Three polarized electrons on a sphere around a monopole

Three polarized electrons move on a continuous sphere of radius R = 8 bohr, pierced evenly by ten flux quanta (all Landau levels, no Zeeman term). In units of R and ħ²/mR², and with kinetic momenta π, H = Σ½πᵢ² + ΣV over three pairs, with V = 8/r along the chord r. E is the lowest level with L = 8.

Bounds are rounded outwards (lower ones down, upper ones up). Gaps come from the printed numbers.

Shells l = 5, 6, 7, 8, … have energies 2.5, 8.5, 15.5, 23.5, … This symmetry first occurs in the configuration (5)³, and has 1, 4, 5, 5, 1, 11, 5, … multiplets at kinetic energies 7.5, 13.5, 19.5, 20.5, 25.5, 26.5, 28.5, … So r ≤ 2 gives E ≥ 7.5 + 3 × 4 = 19.5.

In Legendre polynomials 1/r = ΣPₖ and r = 4/3 − (4/5)P₁ − (4/21)P₂ − (4/45)P₃ − (4/77)P₄ − … By exchange symmetry and angular momentum J, that state and the first of some other symmetries have these numbers of pairs.
pair | J | ⟨1/r⟩ = ⟨P₀⟩ + ⟨P₁⟩ + … | ⟨r⟩ | L = 8 | L = 7 | L = 5 | L = 3
(5)², antisymmetric | 1 | 1 − 29/36 + 27/52 − 24/91 + 4/39 + … = 1265/2394 | 2750/1449 | 0 | 0 | 26/55 | 0
(5)², antisymmetric | 3 | 1 − 2/3 + 44/169 − 129/8281 − 23/507 + … ≈ 0.5533387 | 1.820056 | 133/143 | 85/143 | 672/715 | 4/11
(5)², antisymmetric | 5 | 1 − 5/12 − 55/676 + 180/1183 − 20/507 + … ≈ 0.6087694 | 1.670951 | 2/13 | 14/13 | 15/26 | 25/13
(5)², antisymmetric | 7 | 1 − 1/18 − 99/338 + 24/1183 + 32/507 + … ≈ 0.7294622 | 1.428588 | 1875/2431 | 931/2431 | 2/143 | 102/143
(5)², antisymmetric | 9 | 1 + 5/12 − 45/676 − 180/1183 − 12/169 + … ≈ 1.108015 | 1.030516 | 253/221 | 209/221 | 285/286 | 0
For L = 8, first order is 7.5 + 8 × (0.514644 + 0.093657 + 0.562625 + 1.268452), so E ≤ 27.016. Bazley's V ≥ Π(ΠV⁻¹Π)⁻¹Π, with Π projecting on this configuration, puts 1/⟨r⟩ for ⟨1/r⟩, giving 7.5 + 8 × (0.511012 + 0.092071 + 0.539895 + 1.110896) ≈ 25.531, but the untouched levels start at 13.5, so only that much is proved.

Projecting V + c on all products under a kinetic cut leaves the others above cut − 3c. For example 1/(V + 12.5) ≈ 0.0520 − 0.0135P₁ − 0.00810P₂ − 0.00539P₃ − … Against Rayleigh–Ritz there, relative to the Coulomb shift 18.2:
cut | multiplets | c | lower | upper | gap | time
19.5 | 5 | 0 | 19.500 | 25.973 | 36% | 40 ms
26.5 | 16 | 0.2 | 25.708 | 25.749 | 0.23% | 90 ms
34.5 | 44 | 2.9 | 25.721 | 25.734 | 0.071% | 0.17 s
47.5 | 96 | 7.2 | 25.7250 | 25.7306 | 0.031% | 0.58 s
63.5 | 211 | 12.5 | 25.7266 | 25.7293 | 0.015% | 2.0 s
At the last cut c = 0 would give 25.7253. Altogether 25.7266 ≤ E ≤ 25.7293. In the trial state's main configurations, the projected (and trial) state has weight 0.866 (0.865) in (5)³, 0.119 (0.119) in (5)²(6), 0.011 (0.011) in (5)(6)² and 0.003 (0.003) in (5)²(7), and its pairs average P₁ ≈ −0.193 (−0.194), P₂ ≈ −0.033 (−0.034) and P₃ ≈ −0.097 (−0.097).

The same method encloses those other symmetries' lowest levels.
symmetry | first in | first order | lowest level | against E
L = 7 | (5)³ | 7.5 + 8 × (0.328908 + 0.655598 + 0.279362 + 1.047851) ≈ 25.994 | [24.8451, 24.8487] | 0.8779 to 0.8842 below
L = 5 | (5)³ | 7.5 + 8 × (0.249791 + 0.520061 + 0.351213 + 0.010202 + 1.104141) ≈ 25.383 | [24.2963, 24.3000] | 1.4266 to 1.4330 below
L = 3 | (5)³ | 7.5 + 8 × (0.201214 + 1.170710 + 0.520316) ≈ 22.638 | [22.51629, 22.51658] | 3.21002 to 3.21301 below